Certifying the spin gap of a C₁₆H₁₄ hydrocarbon with two hexagons in the Hubbard model

The molecule is C₁₆H₁₄, with the SMILES C=Cc1cccc(C=Cc2ccccc2)c1. Its 16 carbons, numbered in that order, have one π orbital each, and the 17 bonds are 1–2–…–15, 3–16, 7–16 and 10–15. The Hamiltonian is H = −t Σ hᵢⱼ + U Σ nᵢ↑nᵢ↓, where hᵢⱼ = Σσ (c†ᵢσ cⱼσ + h.c.) hops along a bond. Here t = 1 and U = 2, so energies are in units of t.

For 16 π electrons in this finite lattice model, E(M) is the lowest energy with Sᶻ = M, that is, with total spin at least M. Is the ground state a singlet, and by what margin?

Bounds are rounded outwards (lower ones down, upper ones up). Gaps and percentages come from the rounded numbers.

The Hückel levels are ±2.254, ±2.111, ±1.638, ±1.343, ±1.123, ±1, ±0.683 and ±0.498, so 16 free electrons close a shell below a gap of 0.996. Atoms 1, 3, 5, 7, 9, 11, 13 and 15 form one sublattice, against eight in the other, so Lieb's theorem gives S = 0, but not the size of the gap.

Free electrons have −21.30 at M = 0 and −20.30 at M = 1. With the interaction, matrix-product states of bond dimension 200 give E(0) ≤ −14.444 and E(1) ≤ −13.695.

The trial states suggest Δ = E(1) − E(0) ≈ 0.749, but a positive lower bound on Δ needs a lower bound on E(1) above −14.444. We minimize ⟨H⟩ over moments for which ⟨A†B⟩ is a positive semidefinite matrix, and verify the dual solution in interval arithmetic. The sector enters as ⟨A†Z⟩ = 0 for Z = Σnᵢ − 16 and, for M = 1, the total Sᶻ − 1. Moments are averaged over particle–hole conjugation and the symmetry (11↔15, 12↔14). Rung 0 draws A and B from 1, cᵢσ, nᵢ, nᵢ↑nᵢ↓, cᵢ↑cᵢ↓ and the spins Sᵢ, and each later rung adds a family, all together with adjoints, spin-rotated images and i ↔ j.

rung | added | moments | seconds | E(0) ≥ | E(1) ≥ | Δ ≥ | Δ ≤
0 | – | 440 and 778 | 0.5 | −21.301 | −20.304 | −5.860 | 7.606
1 | nᵢ↓cᵢ↑ on the 16 atoms | 576 and 1058 | 0.9 | −15.048 | −14.573 | −0.129 | 1.353
2 | Sᶻᵢcⱼ↑ + S⁻ᵢcⱼ↓ on the 17 bonds | 1099 and 2157 | 5.5 | −14.716 | −14.105 | 0.339 | 1.021
3 | Sᶻᵢcₖ↑ + S⁻ᵢcₖ↓ on the 21 pairs i, k two bonds apart | 2226 and 4493 | 47 | −14.615 | −14.020 | 0.424 | 0.920

Rung 2 is the first to prove Δ > 0, and the last bracket is 66% as wide as the expected gap. So the ground state is a singlet, and these bounds put every other spin at least 0.424 higher. The differences of each rung's two lower bounds, 0.475, 0.611 and 0.595 from rung 1 on, are only estimates. At rung 2, a rotation-invariant mixture with only ⟨S²⟩ ≥ 2 has 1099 moments and gives E(1) ≥ −14.716, a loss of 0.611.

Some uncertified moments at rung 3, beside the symmetry-averaged trial states', are:

moment | M = 0, optimum | M = 0, trial | M = 1, optimum | M = 1, trial
⟨Sᶻ₁⟩ | 0.000 | 0.000 | 0.095 | 0.014
⟨Sᶻ₂⟩ | 0.000 | 0.000 | 0.028 | 0.012
⟨Sᶻ₃⟩ | 0.000 | 0.000 | 0.020 | −0.013
⟨Sᶻ₄⟩ | 0.000 | 0.000 | 0.112 | 0.126
⟨Sᶻ₅⟩ | 0.000 | 0.000 | −0.001 | −0.028
⟨Sᶻ₆⟩ | 0.000 | 0.000 | 0.112 | 0.113
⟨Sᶻ₇⟩ | 0.000 | 0.000 | 0.020 | 0.012
⟨Sᶻ₈⟩ | 0.000 | 0.000 | 0.136 | 0.210
⟨h₁₂⟩ | 1.646 | 1.665 | 1.448 | 1.610
⟨h₂₃⟩ | 0.779 | 0.752 | 0.917 | 0.797
⟨h₃₄⟩ | 1.141 | 1.159 | 1.009 | 1.043
⟨h₃,₁₆⟩ | 1.185 | 1.193 | 1.125 | 1.231
⟨h₄₅⟩ | 1.253 | 1.266 | 1.216 | 1.193
⟨h₅₆⟩ | 1.268 | 1.273 | 1.247 | 1.313
⟨h₆₇⟩ | 1.125 | 1.149 | 0.963 | 0.932
⟨h₇₈⟩ | 0.842 | 0.798 | 1.056 | 1.152

For other values of U the first rungs give these lower bounds on Δ.

U | E(0) ≤ | E(1) ≤ | difference | rung 1 | rung 2
1 | −17.585 | −16.705 | 0.880 | 0.507 | 0.702
4 | −9.865 | −9.388 | 0.477 | −1.061 | −0.300
8 | −5.554 | −5.336 | 0.218 | −1.353 | −0.594
16 | −2.881 | −2.776 | 0.105 | −0.905 | −0.403